Lehmann's bounds on two ¹A₁ levels of LiH₅⁶⁺ (regular octahedron, R = 1 bohr)

Two electrons move in the continuum around fixed nuclei: Li and H(1) are the poles of a regular octahedron with every edge R, and H(2), H(3), H(4) and H(5) go round its equator, where R = 1. In atomic units Ĥ = h₁ + h₂ + 1/r₁₂, with h = −∇²/2 − 3/r_Li − 1/r_H(1) − 1/r_H(2) − 1/r_H(3) − 1/r_H(4) − 1/r_H(5). Energies omit the nuclear repulsion, 8·1/1 + 4·3/1 + 2·1/1.414 + 3/1.414 ≈ 23.536. The point group is C4v, with Li at (0, 0, 0.53), H(1) at (0, 0, −0.88) and H(2) at (0.71, 0, −0.18) and the others placed by symmetry. In the sector ¹A₁ (totally symmetric), the levels are E₀ ≤ E₁ ≤ …, with each multiplet counted once. Enclose the lowest few together.

Energy bounds are rounded outwards (lower ones and ρ down, upper ones up), and certified gaps are rounded up. The height above E₀ and its percentage come from the printed bounds.

The states of h below −1.55 are counted by the eigenvalues above 1 of its Birman–Schwinger kernel. Expanding that in 1710 Sturmians, with a bound on the rest, shows that eigenvalue number 30 is at most 0.943, so there are only 29: 9×a₁ + 7×e + 3×b₁ + 3×b₂. Gaussian orbitals |i⟩ approximate those, and 3×a₁ + b₁ + e + b₂ more allow for correlation. Bounds on their residuals prove h ≥ Σ eᵢ|i⟩⟨i| − 1.55(1 − P), where P projects on all 36. These are the main ones used below, with their radius about the centre of charge, their mean inverse distance from each kind of centre (which shows where they sit) and their e:

orbital | √⟨r²⟩ | ⟨1/r_Li⟩ | ⟨1/r_H(1)⟩ | ⟨1/r_H(2)⟩ | e
1a₁ | 0.688 | 2.79 | 0.82 | 1.11 | −9.445
2a₁ | 0.929 | 1.45 | 1.39 | 1.13 | −6.467
3a₁ | 1.56 | 0.99 | 0.59 | 0.72 | −4.008
4a₁ | 1.4 | 0.91 | 1.31 | 0.84 | −3.826
5a₁ | 2.0 | 0.71 | 0.66 | 0.59 | −2.989
6a₁ | 2.9 | 0.54 | 0.39 | 0.44 | −2.204

Without repulsion a configuration has its bare energy, the sum of its e. A state with an electron outside P is only known to lie above −9.445 − 1.55 = −10.995, a ceiling on every bound from these orbitals. Bazley's projection restores part of the repulsion: by Cauchy–Schwarz, 1/r₁₂ is at least the operator that is (Q r₁₂ Q)⁻¹ on a set Q of configurations and 0 elsewhere, so that replacement lowers every level.

Alone in Q, a configuration is lifted by 1/⟨r₁₂⟩, which is less than its true ⟨1/r₁₂⟩, while the others stay at their bare energies. The lowest few are:

sector | configuration | bare | ⟨r₁₂⟩ | bare + 1/⟨r₁₂⟩ | ⟨1/r₁₂⟩
¹A₁ | (1a₁)² | −9.445 − 9.445 = −18.890 | 0.7578 | −17.57 | 1.78
¹A₁ | 1a₁ 2a₁ | −9.445 − 6.467 = −15.912 | 1.011 | −14.92 | 1.40
¹A₁ | 1a₁ 3a₁ | −9.445 − 4.008 = −13.453 | 1.456 | −12.77 | 0.953
¹A₁ | 1a₁ 4a₁ | −9.445 − 3.826 = −13.271 | 1.517 | −12.61 | 0.903
¹A₁ | (2a₁)² | −6.467 − 6.467 = −12.934 | 1.162 | −12.07 | 1.14
¹A₁ | 1a₁ 5a₁ | −9.445 − 2.989 = −12.434 | 1.978 | −11.93 | 0.669
¹A₁ | 1a₁ 6a₁ | −9.445 − 2.204 = −11.649 | 2.655 | −11.27 | 0.530

That projection supplies a ρ ≤ Eₙ. Take the lowest n Ritz functions ψ of K correlated Gaussians, with upper bounds λ and residuals r = (Ĥ − λ)ψ. If their matrix of (Ĥ − x)(Ĥ − ρ) has k negative eigenvalues, then at least k levels lie between x and ρ, so Eₙ₋ₖ > x. That is Lehmann's bound. Even with half its kinetic energy, h is certified to stay above −14.8. So with T the electrons' kinetic energy and any s > 0, Ĥ + c ≥ (T + s)/2 for c = 29.6 + s/2. Dividing the product by Ĥ + c gives a weighted bound, in which (ρ + c)μ takes the place of ‖r‖² when x is near λ, for a certified μ ≥ 2⟨r|(T + s)⁻¹|r⟩. For comparison, "one by one" estimates the gap from applying that to single functions from the top down, each taking as its ρ the better of the result for the level above and Bazley's bound on it.

¹A₁ has 12·13/2 (a₁⊗a₁) + 8·9/2 (e⊗e) + 4·5/2 (b₁⊗b₁) + 4·5/2 (b₂⊗b₂) = 134 configurations. With Q made from the lowest orbitals:

orbitals | size of Q | E₀ ≥ | E₁ ≥ | E₂ ≥
1 | 1 | −17.571 | −15.912 | −13.453
2 | 3 | −17.521 | −14.859 | −13.453
4 | 4 | −17.505 | −14.852 | −13.453
5 | 7 | −17.473 | −14.847 | −13.271
7 | 12 | −17.467 | −14.809 | −12.729
11 | 20 | −17.457 | −14.782 | −12.720
16 | 44 | −17.443 | −14.770 | −12.688
29 | 85 | −17.437 | −14.761 | −12.685
32 | 110 | −17.405 | −14.744 | −12.643
36 | 134 | −17.360 | −14.682 | −12.628

Take n = 2, ρ = −12.628, s = 5 and c = 32.1. In brackets is each Ritz value's gap to its weighted lower bound, with both rounded outwards:

K | λ₀ | λ₁ | seconds
4 | −17.065 (1.548) | −14.366 (3.646) | 0.2
8 | −17.193 (0.511) | −14.507 (1.445) | 0.5
16 | −17.236 (0.120) | −14.562 (0.448) | 1.5
32 | −17.247 (0.026) | −14.582 (0.095) | 4.3
64 | −17.2493 (0.0039) | −14.586 (0.014) | 16
128 | −17.24969 (0.00052) | −14.5866 (0.0020) | 68

At K = 128, the certified gaps compare with the estimates from the matrix's diagonal alone:

level | ‖r‖²/(ρ − λ) | unweighted gap | μ(ρ + c)/(ρ − λ) | weighted gap | one by one
E₀ | 1.49/4.62169 ≈ 0.32 | 0.34 | 0.000121·19.472/4.62169 ≈ 0.00051 | 0.00052 | 0.00080
E₁ | 1.32/1.9586 ≈ 0.67 | 0.67 | 0.000189·19.472/1.9586 ≈ 0.0019 | 0.0020 | 0.0019

level | leading configurations (uncertified) | best enclosure | height above E₀
E₀ | (1a₁)² 97% | [−17.25021, −17.24969] | —
E₁ | 1a₁ 2a₁ 95% | [−14.5886, −14.5866] | [2.66109, 2.66361] (±0.047%)